Half molecule, half atom: a lower bound for masses 1, 1 and 0.1 and charges −1, −1 and 1

In the 3D continuum (ħ = 1), three particles with masses 1, 1 and 0.1 and charges −1, −1 and 1 have
H = p₁²/2 + p₂²/2 + 5p₃² + 1/r₁₂ − 1/r₁₃ − 1/r₂₃.
E is the bottom of the spectrum at zero total momentum, with no exchange symmetry imposed.

Final and intermediate bounds are rounded outwards (lower ones down, upper ones up), with their coefficients and those of P rounded in the safe direction. Gaps come from the printed bounds.

1. The split. H is the sum of a molecule with 1 and 2 fixed and an atom with 3 fixed, so E is at least the sum of their lowest energies:
H′ = 5p₃² + 0.92(1.05/r₁₂ − 1/r₁₃ − 1/r₂₃),
H″ = p₁²/2 + p₂²/2 + 0.034/r₁₂ − 0.08/r₁₃ − 0.08/r₂₃.
By scaling, H′ is at least 0.1·0.92² times the least value of ε + 1.05/R, where ε is the lowest level of h = −∇²/2 − 1/r₁ − 1/r₂ with centres R apart.

2. The molecule at a few distances. Put ξ = (r₁ + r₂)/R, η = (r₂ − r₁)/R, x = η² and ψ = (ξ + c)^σ·e^(−pξ)P(x), with σ = 2R/(2p) − 1. Then hψ/ψ + 2p²/R² = (GP/P − f)/(2r₁r₂), where y = 1/(ξ + c),
f = σ[2pc + σ + 1 − 2(p(c² − 1) + cσ)y + (σ − 1)(c² − 1)y²] and GP = (1 − x)(p²P − 2P′ − 4xP″) + 4xP′.
By Barta's inequality, P > 0 and GP ≥ P·max f prove that h is at least −2p²/R². P comes from the power series, and a polynomial is nonnegative on [0, 1] if its coefficients' running sums are.
R = 1, p = 0.856: σ = 2/1.712 − 1 ≈ 0.16822, and c = 0.92 gives f ≤ 0.4615 − 0.0078y + 0.0215y² ≤ 0.4633 for 0 < y ≤ 1/1.92. P = 1 + 0.134x has GP − 0.4633P = 0.001436 + 0.107368424x − 0.098186624x² ≥ 0. So R²ε ≥ −1.465472.
R = 1.9, p = 1.43: σ = 3.8/2.86 − 1 ≈ 0.32867, and c = 0.9 gives f ≤ 1.283 − 0.015y + 0.042y² ≤ 1.287 for 0 < y ≤ 1/1.9. P = 1 + 0.378x + 0.042x² has GP − 1.287P = 0.0019 + 0.0055862x + 0.0988596x² − 0.0858858x³ ≥ 0. So R²ε ≥ −4.0898.
R = 2.8, p = 1.93: σ = 5.6/3.86 − 1 ≈ 0.45078, and c = 0.9 gives f ≤ 2.220 − 0.035y + 0.048y² ≤ 2.22 for 0 < y ≤ 1/1.9. P = 1 + 0.752x + 0.159x² has GP − 2.22P = 0.0009 + 0.0107848x + 0.6181543x² − 0.5922591x³ ≥ 0. So R²ε ≥ −7.4498.
R = 4.8, p = 2.93: σ = 9.6/5.86 − 1 ≈ 0.63823, and c = 0.9 gives f ≤ 4.412 − 0.022y + 0.044y² ≤ 4.413 for 0 < y ≤ 1/1.9. P = 1 + 2.08x + 1.04x² + 0.24x³ has GP − 4.413P = 0.0119 + 0.092652x + 0.082184x² + 2.15296x³ − 2.060376x⁴ ≥ 0. So R²ε ≥ −17.1698.
R = 8.7, p = 4.84: σ = 17.4/9.68 − 1 ≈ 0.79752, and c = 0.9 gives f ≤ 8.382 + 0.322y + 0.031y² ≤ 8.561 for 0 < y ≤ 1/1.9. P = 1 + 7.432x + 10.97x² + 6.945x³ + 2.463x⁴ + 0.569x⁵ has GP − 8.561P = 0.0006 + 0.0001072x + 0.0156028x² + 0.017815x³ + 0.0467178x⁴ + 13.3507046x⁵ − 13.3291664x⁶ ≥ 0. So R²ε ≥ −46.8512.

3. Between them. R²ε is concave, since in units of R the operator R²h is linear in R. So it lies above its chords, and for U = ε + 1.05/R:
R ≤ 0.75: the united atom gives R²ε ≥ −2R², and U ≥ −0.6.
0.75 to 1: R²ε ≥ −0.104 − 1.362R, so U ≥ −0.104/R² − 0.312/R ≥ −0.601, with the minimum at R = 0.75.
1 to 1.9: R²ε ≥ 1.450 − 2.916R, so U ≥ 1.450/R² − 1.866/R ≥ −0.601, with the minimum at R ≈ 1.55.
1.9 to 2.8: R²ε ≥ 3.004 − 3.734R, so U ≥ 3.004/R² − 2.684/R ≥ −0.600, with the minimum at R ≈ 2.24.
2.8 to 4.8: R²ε ≥ 6.158 − 4.86R, so U ≥ 6.158/R² − 3.81/R ≥ −0.590, with the minimum at R ≈ 3.23.
4.8 to 8.7: R²ε ≥ 19.363 − 7.611R, so U ≥ 19.363/R² − 6.561/R ≥ −0.556, with the minimum at R ≈ 5.90.
R ≥ 8.7: ε rises with R (Lieb and Simon), so U ≥ −46.8512/8.7² ≥ −0.619.
So H′ ≥ −0.1·0.92²·0.619 ≥ −0.05240.

4. The atom. Without 0.034/r₁₂ the ground state is exp(−0.08r₁₃ − 0.08r₂₃), at −0.0032 − 0.0032 = −0.0064, and the next level is 0.0024 higher. The bare ground state has ⟨r₁₂⟩ = 35/(16·0.08) = 875/32, so by Cauchy–Schwarz 0.034/r₁₂ is at least 0.034/(875/32) times its projector. That lifts this one state and leaves the next level where it is.
H″ ≥ −0.0064 + min(0.034/(875/32), 0.0024) ≥ −0.00516. Together, E ≥ −0.05240 − 0.00516 = −0.05756.

5. Bazley's bound on the whole of H. With p₃² dropped, the bare state exp(−r₁₃ − r₂₃) has ⟨r₁₂⟩ = 35/16, and the same projection gives E ≥ −1 + min(1/(35/16), 3/8) = −0.625.

6. A trial state. Any state's mean energy bounds E from above. Put r₁₂ = x + y, r₁₃ = x + z, r₂₃ = y + z, with volume r₁₂r₁₃r₂₃ dx dy dz. For the weight exp(−αx − βy − γz), let Π = αβγ. In units of 1/Π³, the overlap (the integral of 1) is 2(α + β + γ)(αβ + αγ + βγ) − 4Π, and the integral of 1/r₁₂ is 2α²β² + (α + β + γ)Π. By parts, ψ = e^(−F) has ⟨p²⟩ = ⟨∇²F⟩/2. Between two exponentials with exponents a, b and a′, b′ at a particle, its p² gives (a + b)(a′ + b′) − (ab′ + a′b)(1 − cos θ), with θ the angle there, and the integral of 1 − cos θ₁ is 4α²(β + γ). Take ψ = φ + χ, with φ = exp(−r₁₂ − 9r₁₃ − 2r₂₃) and χ = exp(−r₁₂ − 2r₁₃ − 9r₂₃).
φ² has (α, β, γ) = (20, 6, 22), Π = 2640 and overlap 2·48·692 − 4·2640 = 55872. 1/r₁₂ gives 2·120² + 126720 = 155520, 1/r₁₃ gives 2·440² + 126720 = 513920 and 1/r₂₃ gives 2·132² + 126720 = 161568.
Then p₁² gives 155520 + 9·513920 = 4780800, p₂² gives 155520 + 2·161568 = 478656 and p₃² gives 9·513920 + 2·161568 = 4948416. The kinetic energy is (1/2)·4780800 + (1/2)·478656 + 5·4948416 = 27371808 and the net attraction is −155520 + 513920 + 161568 = 519968.
φχ has (α, β, γ) = (13, 13, 22), Π = 3718 and overlap 2·48·741 − 4·3718 = 56264. 1/r₁₂ gives 2·169² + 178464 = 235586, 1/r₁₃ gives 2·286² + 178464 = 342056 and 1/r₂₃ gives 2·286² + 178464 = 342056. The three 1 − cos θ give 23660, 23660 and 50336.
Then p₁² gives 30·56264 − 11·23660 = 1427660, p₂² gives 30·56264 − 11·23660 = 1427660 and p₃² gives 121·56264 − 85·50336 = 2529384. The kinetic energy is (1/2)·1427660 + (1/2)·1427660 + 5·2529384 = 14074580 and the net attraction is −235586 + 342056 + 342056 = 448526.
χ² mirrors φ², so φχ counts with the relative weight (120/169)³ ≈ 0.3580005. The sums are about 76014.5 for the norm, 32410500 for the kinetic energy and 680541 for the attraction.
Multiplying the exponents by λ gives ⟨H⟩ ≤ 426.38λ² − 8.9527λ. At λ ≈ 0.01050, E ≤ −8.9527²/(4·426.38) ≤ −0.04699.

Result: −0.05756 ≤ E ≤ −0.04699. Relative to the trial state's total binding, 0.04699, the gaps are 22.5% (molecule plus atom) and 1230% (Bazley). A large basis gives −0.05016 (uncertified), 0.0074 above the lower bound and 0.00317 below the upper.

Second case. Three particles with masses 1, 1 and 0.1 and charges −1, −1 and 5/4 have
H = p₁²/2 + p₂²/2 + 5p₃² + 1/r₁₂ − 5/(4r₁₃) − 5/(4r₂₃).

1. The split.
H′ = 5p₃² + 1.15(0.85/r₁₂ − 1/r₁₃ − 1/r₂₃),
H″ = p₁²/2 + p₂²/2 + 0.0225/r₁₂ − 1/(10r₁₃) − 1/(10r₂₃).
By scaling, H′ is at least 0.1·1.15² times the least value of ε + 0.85/R, where ε is the lowest level of h = −∇²/2 − 1/r₁ − 1/r₂ with centres R apart.

2. The molecule at a few distances.
R = 0.95, p = 0.82: σ = 1.9/1.64 − 1 ≈ 0.15854, and c = 0.93 gives f ≤ 0.4255 − 0.0116y + 0.0181y² ≤ 0.4255 for 0 < y ≤ 1/1.93. P = 1 + 0.12x has GP − 0.4255P = 0.0069 + 0.077228x − 0.080688x² ≥ 0. So R²ε ≥ −1.3448.
R = 1.5, p = 1.19: σ = 3/2.38 − 1 ≈ 0.26050, and c = 0.9 gives f ≤ 0.887 − 0.004y + 0.037y² ≤ 0.896 for 0 < y ≤ 1/1.9. P = 1 + 0.26x + 0.02x² has GP − 0.896P = 0.0001 + 0.039126x + 0.042216x² − 0.028322x³ ≥ 0. So R²ε ≥ −2.8322.
R = 2.3, p = 1.66: σ = 4.6/3.32 − 1 ≈ 0.38554, and c = 0.9 gives f ≤ 1.687 − 0.024y + 0.046y² ≤ 1.688 for 0 < y ≤ 1/1.9. P = 1 + 0.53x + 0.08x² has GP − 1.688P = 0.0076 + 0.030228x + 0.22494x² − 0.220448x³ ≥ 0. So R²ε ≥ −5.5112.
R = 3.2, p = 2.14: σ = 6.4/4.28 − 1 ≈ 0.49533, and c = 0.9 gives f ≤ 2.649 − 0.038y + 0.048y² ≤ 2.649 for 0 < y ≤ 1/1.9. P = 1 + 0.965x + 0.256x² has GP − 2.649P = 0.0006 + 0.001429x + 1.1949196x² − 1.1723776x³ ≥ 0. So R²ε ≥ −9.1592.
R = 5.5, p = 3.28: σ = 11/6.56 − 1 ≈ 0.67683, and c = 0.9 gives f ≤ 5.131 + 0.020y + 0.042y² ≤ 5.154 for 0 < y ≤ 1/1.9. P = 1 + 2.8x + 1.8x² + 0.5x³ has GP − 5.154P = 0.0044 + 0.13392x + 0.9644x² + 4.43708x³ − 5.3792x⁴ ≥ 0. So R²ε ≥ −21.5168.

3. Between them. R²ε is concave, since in units of R the operator R²h is linear in R. So it lies above its chords, and for U = ε + 0.85/R:
R ≤ 0.66: the united atom gives R²ε ≥ −2R², and U ≥ −0.713.
0.66 to 0.95: R²ε ≥ 0.207 − 1.634R, so U ≥ 0.207/R² − 0.784/R ≥ −0.713, with the minimum at R = 0.66.
0.95 to 1.5: R²ε ≥ 1.224 − 2.705R, so U ≥ 1.224/R² − 1.855/R ≥ −0.703, with the minimum at R ≈ 1.32.
1.5 to 2.3: R²ε ≥ 2.191 − 3.349R, so U ≥ 2.191/R² − 2.499/R ≥ −0.713, with the minimum at R ≈ 1.75.
2.3 to 3.2: R²ε ≥ 3.813 − 4.054R, so U ≥ 3.813/R² − 3.204/R ≥ −0.674, with the minimum at R ≈ 2.38.
3.2 to 5.5: R²ε ≥ 8.034 − 5.373R, so U ≥ 8.034/R² − 4.523/R ≥ −0.637, with the minimum at R ≈ 3.55.
R ≥ 5.5: ε rises with R (Lieb and Simon), so U ≥ −21.5168/5.5² ≥ −0.712.
So H′ ≥ −0.1·1.15²·0.713 ≥ −0.0943.

4. The atom. Without 0.0225/r₁₂ the ground state is exp(−r₁₃/10 − r₂₃/10), at −0.005 − 0.005 = −0.01, and the next level is 3/800 higher. The bare ground state has ⟨r₁₂⟩ = 35/(16·0.1) = 175/8, so by Cauchy–Schwarz 0.0225/r₁₂ is at least 0.0225/(175/8) times its projector.
H″ ≥ −0.01 + min(0.0225/(175/8), 3/800) = −157/17500 ≥ −0.0090. Together, E ≥ −0.0943 − 0.0090 = −0.1033.

5. Bazley's bound on the whole of H. With p₃² dropped, the bare state exp(−5r₁₃/4 − 5r₂₃/4) has ⟨r₁₂⟩ = 7/4, and the same projection gives E ≥ −25/16 + min(1/(7/4), 75/128) = −111/112 ≥ −0.9911.

6. A trial state. Take ψ = φ + χ, with φ = exp(−r₁₂ − 6r₁₃ − 2r₂₃) and χ = exp(−r₁₂ − 2r₁₃ − 6r₂₃).
φ² has (α, β, γ) = (14, 6, 16), Π = 1344 and overlap 2·36·404 − 4·1344 = 23712. 1/r₁₂ gives 2·84² + 48384 = 62496, 1/r₁₃ gives 2·224² + 48384 = 148736 and 1/r₂₃ gives 2·96² + 48384 = 66816.
Then p₁² gives 62496 + 6·148736 = 954912, p₂² gives 62496 + 2·66816 = 196128 and p₃² gives 6·148736 + 2·66816 = 1026048. The kinetic energy is (1/2)·954912 + (1/2)·196128 + 5·1026048 = 5705760 and the net attraction is −62496 + (5/4)·148736 + (5/4)·66816 = 206944.
φχ has (α, β, γ) = (10, 10, 16), Π = 1600 and overlap 2·36·420 − 4·1600 = 23840. 1/r₁₂ gives 2·100² + 57600 = 77600, 1/r₁₃ gives 2·160² + 57600 = 108800 and 1/r₂₃ gives 2·160² + 57600 = 108800. The three 1 − cos θ give 10400, 10400 and 20480.
Then p₁² gives 21·23840 − 8·10400 = 417440, p₂² gives 21·23840 − 8·10400 = 417440 and p₃² gives 64·23840 − 40·20480 = 706560. The kinetic energy is (1/2)·417440 + (1/2)·417440 + 5·706560 = 3950240 and the net attraction is −77600 + (5/4)·108800 + (5/4)·108800 = 194400.
χ² mirrors φ², so φχ counts with the relative weight (21/25)³ = 0.592704. The sums are about 37842.1 for the norm, 8047080 for the kinetic energy and 322166 for the attraction.
Multiplying the exponents by λ gives ⟨H⟩ ≤ 212.7λ² − 8.513λ. At λ ≈ 0.02001, E ≤ −8.513²/(4·212.7) ≤ −0.0851.

Result: −0.1033 ≤ E ≤ −0.0851. Relative to the trial state's total binding, 0.0851, the gaps are 21.4% (molecule plus atom) and 1065% (Bazley). A large basis gives −0.0912 (uncertified).